Casimir bounds for a Heisenberg magnet on a graph of twelve sites and 13 bonds

Site i has spin sᵢ and spin vector Sᵢ (ħ = 1). Enclose the lowest eigenvalue E₀ of
  (a) H = 2S₁·S₂ + S₁·S₃ + 2S₂·S₄ + 2S₃·S₅ + 2S₄·S₆ + S₅·S₆ + S₅·S₇ + S₆·S₈ + 2S₇·S₉ + S₇·S₁₀ + S₈·S₁₁ + 2S₁₀·S₁₁ + 2S₁₀·S₁₂, with spin 1/2 on sites 1, 5, 6 and 8; 5/2 on sites 2, 3, 4, 7, 9, 10, 11 and 12
  (b) H = 2S₁·S₂ + 3S₁·S₃ + 3S₂·S₄ + 2S₃·S₅ + 2S₄·S₆ + S₅·S₆ + 2S₅·S₇ + S₆·S₈ + S₇·S₉ + S₇·S₁₀ + S₈·S₁₁ + S₁₀·S₁₁ + S₁₀·S₁₂, with all spins 1
  (c) H = S₁·S₂ + S₁·S₃ + S₂·S₄ + S₃·S₅ + S₄·S₆ + S₅·S₆ + S₅·S₇ + S₆·S₈ + S₇·S₉ + S₇·S₁₀ + S₈·S₁₁ + S₁₀·S₁₁ + S₁₀·S₁₂, with spin 1 on sites 1, 3, 4, 5 and 6; 3/2 on sites 2, 7, 9 and 12; 2 on sites 8, 10 and 11

Bounds are rounded outwards (lower ones down, upper ones up). Percentages come from the rounded numbers as printed.

(a) Giving each term its own lowest eigenvalue, E₀ ≥ −96. Larger blocks can do better, and the addition of angular momenta solves some of them.

If the spins of two groups of sites add up to p ≥ q, the scalar product of their spin vectors is at least −q(p + 1). Allowing stars (a site with some of its neighbours), write H as the sum of the left sides in
  S₁·S₂ ≥ −(1/2)·(7/2) = −7/4
  S₃·S₅ ≥ −7/4
  2S₇·S₉ ≥ −2·(5/2)·(7/2) = −35/2
  S₁·(S₂ + S₃) ≥ −(1/2)·6 = −3
  2S₄·(S₂ + S₆) ≥ −2·(5/2)·4 = −20
  S₅·(S₃ + S₆ + S₇) ≥ −(1/2)·(13/2) = −13/4
  S₈·(S₆ + S₁₁) ≥ −(1/2)·4 = −2
  S₁₀·(S₁₁ + S₁₂) ≥ −(5/2)·6 = −15
  S₁₀·(S₇ + S₁₁ + S₁₂) ≥ −(5/2)·(17/2) = −85/4
The shared terms add up: 1 + 1 = 2 for S₁·S₂, S₃·S₅, S₁₀·S₁₁, S₁₀·S₁₂. So E₀ ≥ −171/2 = −85.5.

For an upper bound, take the state with
  S₁ + S₄ (spin 3) and S₂ + S₆ (spin 3) coupled to spin 0, with scalar product −12
  S₁₁ + S₁₂ (spin 5) and S₈ + S₁₀ (spin 3) coupled to spin 2 up, with scalar product −18 and ⟨S₈ᶻ⟩ = −1/3, ⟨S₁₀ᶻ⟩ = −5/3, ⟨S₁₁ᶻ⟩ = ⟨S₁₂ᶻ⟩ = 2
  S₅ + S₉ (spin 3) and S₃ + S₇ (spin 5) coupled to spin 2 up, with scalar product −18 and ⟨S₃ᶻ⟩ = ⟨S₇ᶻ⟩ = 2, ⟨S₅ᶻ⟩ = −1/3, ⟨S₉ᶻ⟩ = −5/3
In a group of sites at its largest spin p, Sᵢ acts as sᵢ/p times the group's spin, and an inner bond gives sᵢsⱼ. The moments follow from a rule: if spins p and q are coupled to total spin S with Sᶻ = S, the first has the mean z component [S(S+1) + p(p+1) − q(q+1)]/(2S + 2). A bond between separate factors of the state gives ⟨Sᵢᶻ⟩⟨Sⱼᶻ⟩. This gives ⟨H⟩ = 2·(−5/3) + 2·(−25/3) + 2·(−3/2) + 2·(−5/3) − 3/2 + 2·(−15/2) + 2·(−5/3) − 3/2 + 2·(−15/2) + 2·(−15/2) = −233/3 ≤ −77.6666.

Hence −85.5 ≤ E₀ ≤ −77.6666, a gap of 10% of the trial energy's depth below the spectrum's mean (at 0).

(b) Term by term, E₀ ≥ −42.

Allowing stars, write H as the sum of the left sides in
  S₂·S₄ ≥ −1·2 = −2
  2S₁·(S₂ + S₃) ≥ −2·1·3 = −6
  S₃·(S₁ + S₅) ≥ −1·3 = −3
  2S₄·(S₂ + S₆) ≥ −6
  S₅·(S₃ + S₆ + S₇) ≥ −1·4 = −4
  S₇·(S₅ + S₉ + S₁₀) ≥ −4
  S₈·(S₆ + S₁₁) ≥ −3
  S₁₀·(S₁₁ + S₁₂) ≥ −3
Here 1 + 2 = 3 for S₂·S₄; 2 + 1 = 3 for S₁·S₃; 1 + 1 = 2 for S₃·S₅, S₅·S₇. So E₀ ≥ −31.

For an upper bound, take the state with
  S₁ + S₅ (spin 2) and S₃ coupled to spin 1 down, with scalar product −3 and ⟨S₁ᶻ⟩ = ⟨S₅ᶻ⟩ = −3/4, ⟨S₃ᶻ⟩ = 1/2
  S₄ and S₂ + S₆ (spin 2) coupled to spin 1 up, with scalar product −3 and ⟨S₂ᶻ⟩ = ⟨S₆ᶻ⟩ = 3/4, ⟨S₄ᶻ⟩ = −1/2
  S₈ + S₁₀ (spin 2) and S₁₁ coupled to spin 1 down, with scalar product −3 and ⟨S₈ᶻ⟩ = ⟨S₁₀ᶻ⟩ = −3/4, ⟨S₁₁ᶻ⟩ = 1/2
  S₁₂ᶻ = S₇ᶻ = 1, S₉ᶻ = −1
This gives ⟨H⟩ = 2·(−3/4)·(3/4) + 3·(−3/2) + 3·(−3/2) + 2·(−3/2) + 2·(−3/2) + (−3/4)·(3/4) + 2·(−3/4) + (3/4)·(−3/4) − 1 − 3/4 − 3/2 − 3/2 − 3/4 = −97/4 = −24.25.

Hence −31 ≤ E₀ ≤ −24.25, a gap of 28% of the trial energy's depth below the spectrum's mean (at 0).

(c) Term by term, E₀ ≥ −173/4.

Allowing stars, write H as the sum of the left sides in
  S₁₀·S₁₂ ≥ −(3/2)·3 = −9/2
  S₂·(S₁ + S₄) ≥ −9/2
  S₃·(S₁ + S₅) ≥ −3
  S₆·(S₄ + S₅ + S₈) ≥ −1·5 = −5
  S₇·(S₅ + S₉ + S₁₀) ≥ −(3/2)·(11/2) = −33/4
  S₁₁·(S₈ + S₁₀) ≥ −2·5 = −10
So E₀ ≥ −141/4 = −35.25.

For an upper bound, take the state with
  S₂ + S₃ (spin 5/2) and S₁ + S₄ (spin 2) coupled to spin 1/2 down, with scalar product −7 and ⟨S₁ᶻ⟩ = ⟨S₄ᶻ⟩ = 1/3, ⟨S₂ᶻ⟩ = −7/10, ⟨S₃ᶻ⟩ = −7/15
  S₆ + S₇ + S₁₁ + S₁₂ (spin 6) and S₅ + S₈ + S₉ + S₁₀ (spin 13/2) coupled to spin 1/2 up, with scalar product −45 and ⟨S₅ᶻ⟩ = 5/13, ⟨S₆ᶻ⟩ = −1/3, ⟨S₇ᶻ⟩ = ⟨S₁₂ᶻ⟩ = −1/2, ⟨S₈ᶻ⟩ = ⟨S₁₀ᶻ⟩ = 10/13, ⟨S₉ᶻ⟩ = 15/26, ⟨S₁₁ᶻ⟩ = −2/3
This gives ⟨H⟩ = −21/10 − 7/5 − 21/10 + (−7/15)·(5/13) + (1/3)·(−1/3) − 15/13 − 45/26 − 30/13 − 135/52 − 45/13 − 60/13 − 60/13 − 45/13 ≤ −29.8329.

Hence −35.25 ≤ E₀ ≤ −29.8329, a gap of 18% of the trial energy's depth below the spectrum's mean (at 0).